The vertical singlet–triplet gap of HSP, by partitioning

HSP lies in the yz plane, with z pointing from S to P and H on the +y side. It has S–H = 1.36 Å, S–P = 2.11 Å and ∠HSP = 97°. Ĥ is the Coulomb Hamiltonian of 12 electrons (20 more are frozen) in 9 orbitals: 9a′² 10a′² 11a′² 12a′² 3a″² 13a′¹ 4a″¹ of Hartree–Fock (ROHF) in cc-pVDZ, and the 2 virtual combinations closest to the STO-3G space. Its rounded integrals define a finite-basis problem, not the continuum one. Energies are in mEh, with totals counted from E(ROHF) = −738.834 Eh. The spin-averaged Fock levels are 9a′ −997 (71% on S), 10a′ −723 (68% on P), 11a′ −546 (60% on S), 12a′ −434 (55% on S), 3a″ −413 (92% on S), 13a′ −164 (98% on P), 4a″ −142 (92% on P), 14a′ 280 (59% on P) and 15a′ 392. Percentages are uncertified weights of orbitals on atoms and, below, of vectors in excitations i → a of the ROHF determinant (only the largest are listed). The active orbitals are then relaxed to minimize the mean energy of the two states below (CASSCF), and keep their names.

Bound G = E(triplet) − E(singlet) between the lowest states of each spin in these orbitals (labels in Cs), from growing sets of perturbatively selected configurations. Bounds are rounded outwards. Widths are taken from the printed bounds; other table entries, intermediate steps and diagnostics use unrounded values.

As an exception, the bounds on G come from the printed bounds on the two energies. The Ritz bound U is rounded up.

Each set starts from the heaviest configuration in its spin's lowest state, as found by an untimed diagonalization. The kept configurations give a Ritz bound U, with residual r. Replacing Ĥ's block among the others by anything smaller gives a lower bound, as a small Schur complement. Two choices are a flat floor q, and a scaled diagonal U + κ(D − U), with D each configuration's mean energy. The best q and κ are found from that whole block, and proved by Cholesky factorizations. For small r, the scaled bound is usually about U − e₂/κ, where e₂ = Σr²/(D − U) is the second-order correction.

The singlet (1316 ¹A′ states) starts from 4a″ → 13a′. Left outside is a state that is 94% 13a′ → 4a″, too low for a useful κ. With a residual norm of 247.28 and q = 40, the flat bound is 41.86 − √(1.86² + 247.28²) ≈ −205.5.
kept | ms | U | ‖r‖ | q | flat bound | e₂ | κ | scaled bound | state that limits κ
1 | 1000 | 43.8 | 247 | 40 | −205.5 | – | – | – | 94% 13a′ → 4a″
6 | 1700 | 17.3 | 210 | 168 | −138.7 | 35.5 | 0.45 | −56.4 | 22% 4a″ → 14a′
24 | 1900 | −3.5 | 152 | 168 | −110.5 | 16.7 | 0.49 | −37.1 | 72% 12a′ → 4a″
87 | 1800 | −17.7 | 78.6 | 173 | −65.9 | 3.59 | 0.51 | −25.8 | 71% 12a′ → 4a″
242 | 1800 | −20.6 | 43.2 | 477 | −25.2 | 0.942 | 0.61 | −22.4 | 24% 13a′ 4a″ → 14a′ 15a′
594 | 3200 | −21.55 | 16.9 | 544 | −22.12 | 0.125 | 0.68 | −21.75 | 12% 10a′ 12a′ 13a′ 4a″ → 14a′² 15a′²
With 242 kept, the scaled bound is 0.72 under the uncertified −21.679, and the flat one 3.5. Plain U − e₂ is no bound: with 6 kept it gives −18.2, above that −21.679.

The triplet (1722 ³A″ states) starts from ROHF's occupations. Its largest second-order terms are 8.66 (12a′² → 14a′²), 8.50 (11a′² → 15a′²) and 4.92 (12a′ 3a″ → 4a″ 14a′). With a residual norm of 223.25 and q = 108, the flat bound is 55.10 − √(52.90² + 223.25²) ≈ −174.4.
kept | ms | U | ‖r‖ | q | flat bound | e₂ | κ | scaled bound | state that limits κ
1 | 8700 | 2.2 | 223 | 108 | −174.4 | 45.5 | 0.39 | −91.6 | 60% 12a′ → 13a′
6 | 5500 | −18.0 | 171 | 108 | −138.8 | 23.6 | 0.43 | −68.2 | 70% 12a′ → 13a′
29 | 7600 | −26.7 | 142 | 110 | −119.9 | 14.9 | 0.44 | −59.3 | 66% 12a′ → 13a′
105 | 4700 | −37.7 | 70.9 | 110 | −80.1 | 3.71 | 0.46 | −46.3 | 65% 12a′ → 13a′
305 | 4300 | −41.1 | 33.1 | 265 | −47.2 | 0.581 | 0.61 | −42.3 | 23% 3a″ 4a″ → 13a′ 14a′
776 | 6500 | −41.70 | 12.7 | 276 | −42.31 | 0.0756 | 0.64 | −41.83 | 27% 9a′ 12a′ 3a″ → 13a′ 4a″ 14a′
With 305 kept, the scaled bound is 0.52 under the uncertified −41.779, and the flat one 5.4. Plain U − e₂ is no bound: with 6 kept it gives −41.6, above that −41.779. Ignoring the signs outside the kept 305, as Gershgorin's discs do, would cut κ from 0.61 to −0.43.

Factorizations show that no other symmetry of either spin in this space falls below its bound. Row by row, with the better lower bound, G lies in [−135.4, 207.7], [−85.5, 38.4], [−55.8, 10.4], [−28.6, −11.9], [−21.7, −18.7] and [−20.28, −19.95]. The last is [−0.5519, −0.5428] eV, with a width of 1.6% of the uncertified |G| = 20.10 mEh. In this space the triplet is lower, as row 4 is the first to show.

Varying ∠HSP, with new orbitals and about 45% kept:
∠HSP | singlet | energy | triplet | energy | G
90° | ¹A′, 87% 4a″ → 13a′ | [−17.89, −17.73] | ³A″, 95% ROHF's occupations | [−40.82, −40.70] | [−23.09, −22.81]
97° | ¹A′, 87% 4a″ → 13a′ | [−21.75, −21.55] | ³A″, 95% ROHF's occupations | [−41.83, −41.70] | [−20.28, −19.95]
110° | ¹A′, 86% 4a″ → 13a′ | [−22.33, −22.07] | ³A″, 95% ROHF's occupations | [−38.52, −38.33] | [−16.45, −16.00]
130° | ¹A′, 84% 4a″ → 13a′ | [−7.06, −6.70] | ³A″, 94% ROHF's occupations | [−22.13, −21.84] | [−15.43, −14.78]
150° | ¹A′, 81% 4a″ → 13a′ | [24.13, 24.53] | ³A″, 92% ROHF's occupations | [3.69, 4.01] | [−20.84, −20.12]
170° | ¹A′, 69% 4a″ → 13a′ | [62.02, 62.42] | ³A″, 91% ROHF's occupations | [31.22, 31.54] | [−31.20, −30.48]

So G is higher at 130° than at any other value shown.